Ground-state bootstrap of a Fermi–Pasta–Ulam–Tsingou chain with fixed ends

On the whole of ℝ³, with ħ = 1, H = ½(p_x² + p_y² + p_z²) + V and
  V = [x² + (y − x)² + (z − y)² + z²] + 0.25[x³ + (y − x)³ + (z − y)³ − z³] + 0.1[x⁴ + (y − x)⁴ + (z − y)⁴ + z⁴] + 3x².
Bound the ground energy E₀ on both sides.

Bounds, including derived ones, are rounded outwards (lower ones down, upper ones up). Widths, growth factors and percentages come from the printed numbers, and keep two significant digits.

Expanded, V = 0.2x⁴ − 0.4x³y + 0.6x²y² − 0.4xy³ + 0.2y⁴ − 0.4y³z + 0.6y²z² − 0.4yz³ + 0.2z⁴ + 0.75x²y − 0.75xy² + 0.75y²z − 0.75yz² + 5x² − 2xy + 2y² − 2yz + 2z². The partial derivatives of V are
  V_x = 0.8x³ − 1.2x²y + 1.2xy² − 0.4y³ + 1.5xy − 0.75y² + 10x − 2y
  V_y = −0.4x³ + 1.2x²y − 1.2xy² + 0.8y³ − 1.2y²z + 1.2yz² − 0.4z³ + 0.75x² − 1.5xy + 1.5yz − 0.75z² − 2x + 4y − 2z
  V_z = −0.4y³ + 1.2y²z − 1.2yz² + 0.8z³ + 0.75y² − 1.5yz − 2y + 4z
Stationarity, ⟨[H, O]⟩ = 0, gives
  O = xp_x: ⟨p_x²⟩ = 0.8⟨x⁴⟩ − 1.2⟨x³y⟩ + 1.2⟨x²y²⟩ − 0.4⟨xy³⟩ + 1.5⟨x²y⟩ − 0.75⟨xy²⟩ + 10⟨x²⟩ − 2⟨xy⟩
  O = yp_y: ⟨p_y²⟩ = −0.4⟨x³y⟩ + 1.2⟨x²y²⟩ − 1.2⟨xy³⟩ + 0.8⟨y⁴⟩ − 1.2⟨y³z⟩ + 1.2⟨y²z²⟩ − 0.4⟨yz³⟩ + 0.75⟨x²y⟩ − 1.5⟨xy²⟩ + 1.5⟨y²z⟩ − 0.75⟨yz²⟩ − 2⟨xy⟩ + 4⟨y²⟩ − 2⟨yz⟩
  O = zp_z: ⟨p_z²⟩ = −0.4⟨y³z⟩ + 1.2⟨y²z²⟩ − 1.2⟨yz³⟩ + 0.8⟨z⁴⟩ + 0.75⟨y²z⟩ − 1.5⟨yz²⟩ − 2⟨yz⟩ + 4⟨z²⟩
  O = p_x: 0.8⟨x³⟩ − 1.2⟨x²y⟩ + 1.2⟨xy²⟩ − 0.4⟨y³⟩ + 1.5⟨xy⟩ − 0.75⟨y²⟩ + 10⟨x⟩ − 2⟨y⟩ = 0
  O = p_y: −0.4⟨x³⟩ + 1.2⟨x²y⟩ − 1.2⟨xy²⟩ + 0.8⟨y³⟩ − 1.2⟨y²z⟩ + 1.2⟨yz²⟩ − 0.4⟨z³⟩ + 0.75⟨x²⟩ − 1.5⟨xy⟩ + 1.5⟨yz⟩ − 0.75⟨z²⟩ − 2⟨x⟩ + 4⟨y⟩ − 2⟨z⟩ = 0
So E₀ = ⟨ε⟩, with ε = 0.6x⁴ − 1.2x³y + 1.8x²y² − 1.2xy³ + 0.6y⁴ − 1.2y³z + 1.8y²z² − 1.2yz³ + 0.6z⁴ + 1.875x²y − 1.875xy² + 1.875y²z − 1.875yz² + 10x² − 4xy + 4y² − 4yz + 4z².

Every state has ⟨O†O⟩ ≥ 0, and the ground state also has ⟨O†[H, O]⟩ ≥ 0, as O cannot lower its energy. For O = ∂_x + W, with a polynomial W, these are ⟨P⟩ ≥ 0 and ⟨N⟩ ≥ 0, where
  P = xV_x + W² − W_x, N = ½V_xx − 2WV_x + 0.5|∇W|², and likewise in the other variables.

From below:
  O = ∂_x − 0.06 + 3.2x − 0.43y − 0.05z + 0.03x² + 0.08xy + 0.01xz − 0.01y² − 0.05yz + 0.03z²: P₁ = 0.8009x⁴ − 1.1952x³y + 0.0006x³z + 1.2058x²y² − 0.0014x²yz + 0.0019x²z² − 0.4016xy³ − 0.0082xy²z + 0.0038xyz² + 0.0006xz³ + 0.0001y⁴ + 0.001y³z + 0.0019y²z² − 0.003yz³ + 0.0009z⁴ + 0.192x³ + 1.9862x²y + 0.061x²z − 0.8828xy² − 0.3366xyz + 0.191xz² + 0.0086y³ + 0.044y²z − 0.0208yz² − 0.003z³ + 20.2364x² − 4.7616xy − 0.3212xz + 0.1861y² + 0.049yz − 0.0011z² − 0.444x − 0.0284y − 0.004z − 3.1964
  O = ∂_y − 0.01 − 0.43x + 2y − 0.55z + 0.19x² − 0.34xy + 0.01xz + 0.03y² + 0.23yz − 0.15z²: P₂ = 0.0361x⁴ − 0.5292x³y + 0.0038x³z + 1.327x²y² + 0.0806x²yz − 0.0569x²z² − 1.2204xy³ − 0.1558xy²z + 0.1066xyz² − 0.003xz³ + 0.8009y⁴ − 1.1862y³z + 1.2439y²z² − 0.469yz³ + 0.0225z⁴ − 0.1634x³ + 1.8024x²y − 0.2176x²z − 2.8858xy² + 0.2162xyz + 0.118xz² + 0.12y³ + 2.387y²z − 1.603yz² + 0.165z³ + 0.1811x² − 3.7132xy + 0.4728xz + 7.9994y² − 4.2046yz + 0.3055z² + 0.3486x − 0.1y − 0.219z − 1.9999
  O = ∂_z + 0.03 − 0.05x − 0.55y + 2z + 0.03x² − 0.08xz + 0.09y² − 0.16yz − 0.05z²: P₃ = 0.0009x⁴ − 0.0048x³z + 0.0054x²y² − 0.0096x²yz + 0.0034x²z² − 0.0144xy²z + 0.0256xyz² + 0.008xz³ + 0.0081y⁴ − 0.4288y³z + 1.2166y²z² − 1.184yz³ + 0.8025z⁴ − 0.003x³ − 0.033x²y + 0.128x²z − 0.009xy² + 0.104xyz − 0.315xz² − 0.099y³ + 1.286y²z − 2.085yz² − 0.2z³ + 0.0043x² + 0.055xy − 0.2048xz + 0.3079y² − 4.2096yz + 7.997z² + 0.077x + 0.127y + 0.22z − 1.9991
  ε − 0.493P₁ − 0.486P₂ − 0.497P₃ − 0.001V_x − 0.003V_z = 0.1871644x⁴ − 0.3535752x³y + 0.000243x³z + 0.5579348x²y² − 0.0337102x²yz + 0.0250269x²z² − 0.4088968xy³ + 0.0869182xy²z − 0.0664042xyz² − 0.0028138xz³ + 0.2066876y⁴ − 0.4108862y³z + 0.5898777y²z² − 0.382139yz³ + 0.1897788z⁴ − 0.0145526x³ + 0.037438x²y + 0.0120646x²z − 0.0340078xy² + 0.0091826xyz + 0.005044xz² − 0.0117568y³ + 0.050484y²z − 0.0458426yz² + 0.018289z³ − 0.0666969x² + 0.123249xy + 0.0303564xz − 0.133982y² + 0.1159498yz − 0.1224397z² + 0.0012034x + 0.0074822y − 0.012934z + 3.5413293
This is 3.503 plus a sum of squares, whose exact Gram matrix has size 10.
Hence E₀ ≥ 3.503.

From above:
  O = ∂_x + 3.28x − 0.141y − 0.066z: N₄ = −5.248x⁴ + 8.0976x³y + 0.1056x³z − 8.2104x²y² − 0.1584x²yz + 2.9624xy³ + 0.1584xy²z − 0.1128y⁴ − 0.0528y³z − 9.84x²y + 5.343xy² + 0.198xyz − 0.2115y³ − 0.099y²z − 64.4x² + 14.74xy + 1.32xz + 0.036y² − 0.264yz + 0.75y + 10.3913185
  O = ∂_y − 0.141x + 2.24y − 0.026z: N₅ = −0.1128x⁴ + 2.1304x³y − 0.0208x³z − 5.7144x²y² + 0.0624x²yz + 5.6016xy³ − 0.4008xy²z + 0.3384xyz² − 0.1128xz³ − 3.584y⁴ + 5.4176y³z − 5.4384y²z² + 1.8544yz³ − 0.0208z⁴ + 0.2115x³ − 3.783x²y + 0.039x²z + 6.72xy² + 0.345xyz − 0.2115xz² − 6.72y²z + 3.438yz² − 0.039z³ + 0.036x² + 8.888xy − 0.668xz − 16.72y² + 7.968yz + 0.496z² − 0.75x + 0.75z + 4.5190785
  O = ∂_z − 0.066x − 0.026y + 2.23z: N₆ = −0.0528xy³ + 0.1584xy²z − 0.1584xyz² + 0.1056xz³ − 0.0208y⁴ + 1.8464y³z − 5.4144y²z² + 5.3936yz³ − 3.568z⁴ + 0.099xy² − 0.198xyz + 0.039y³ − 3.423y²z + 6.69yz² − 0.264xy + 0.528xz + 0.496y² + 7.928yz − 16.64z² − 0.75y + 4.488966
  −ε − 0.17N₄ − 0.25N₅ − 0.25N₆ − 0.01V_x + 0.06V_z = 0.32036x⁴ − 0.709192x³y − 0.012752x³z + 1.024368x²y² + 0.011328x²yz − 0.690808xy³ + 0.033672xy²z − 0.045xyz² + 0.0018xz³ + 0.320376y⁴ − 0.607024y³z + 0.9132y²z² − 0.612yz³ + 0.2972z⁴ − 0.060875x³ + 0.75555x²y − 0.00975x²z − 0.75006xy² − 0.07041xyz + 0.052875xz² + 0.006205y³ + 0.74958y²z − 0.729yz² + 0.05775z³ + 0.939x² − 0.6768xy − 0.1894xz + 0.10238y² − 0.01912yz + 0.036z² + 0.0875x − 0.04y + 0.0525z − 4.01853527
This is −4.09 plus a sum of squares, whose exact Gram matrix has size 10.
Hence E₀ ≤ 4.09.

Give weight 1 to x, y and z and weight 2 to each momentum. Both conditions, for all O up to a total weight, and stationarity, for products of two such O, form a semidefinite program in the moments. Its least and greatest ⟨H⟩ bound E₀, and its duals are checked exactly. The width between the bounds is relative to the zero-point energy, E₀ − min V ≈ 3.59.

constraints | free moments | lower | upper | width | seconds
⟨V⟩ with position moments only | 34 | −0.0001 | none | — | 0.02
weight 2, without ⟨O†[H, O]⟩ ≥ 0 | 28 | 3.516 | none | — | 0.04
weight 2 (13 operators) | 46 | 3.516 | 3.682 | 0.046 | 0.07
weight 3 (32 operators) | 134 | 3.58519 | 3.5867 | 4.2×10⁻⁴ | 1
weight 4 (71 operators) | 263 | 3.58538890 | 3.58539002 | 3.1×10⁻⁷ | 28

Trial states give E₀ ≤ 3.714 (Hartree product) and E₀ ≤ 3.58538906 (24 oscillator states a variable). The bootstrap's upper bound passes the first at weight 2.

With constraints left out at weight 3, each bound's distance from the opposite end of the best interval, [3.58538890, 3.58538906], grows by the factor in brackets:

restriction | lower | upper
momenta appear in no product | 3.5836 (×9.0) | 3.659 (×56)
no O above weight 2 mixes variables | 3.565 (×100) | 3.619 (×26)
⟨O†[H, O]⟩ ≥ 0 only to weight 2, stationarity kept | 3.516 (×350) | 3.682 (×74)
no O of weight 3 acts on y | 3.553 (×160) | 3.637 (×39)
no O of weight 3 acts on z | 3.560 (×130) | 3.633 (×36)

The same constraints bound other means. The further columns are uncertified.

mean of | certified at weight 3 | a loose optimum at weight 2, without ⟨O†[H, O]⟩ ≥ 0 | Hartree product state
x | [0.01369, 0.01377] | 0.015 | 0.016
y | [0.00174, 0.00215] | 0.0027 | 0.0021
z | [−0.01724, −0.01690] | −0.019 | −0.034
x² | [0.16136, 0.16143] | 0.16 | 0.15
y² | [0.27457, 0.27516] | 0.29 | 0.23
z² | [0.26175, 0.26222] | 0.27 | 0.23
xy | [0.04008, 0.04024] | 0.040 | 0 within 10⁻⁴
yz | [0.07758, 0.07803] | 0.080 | 0 within 10⁻⁴
xz | [0.01472, 0.01484] | 0.014 | −0.00056

The covariance of x and y is in [0.04005, 0.04022], so they are correlated. A Gaussian with variances 0.15, 0.23 and 0.23, centred at (0.02, 0, −0.03), gives E₀ ≤ 3.716, above the best upper bound by 3.6% of the zero-point energy. The harmonic approximation min V + ½Σω, with min V ≈ 0 and ω ≈ 1.32, 2.37, 3.26, gives 3.475, which is provably too low.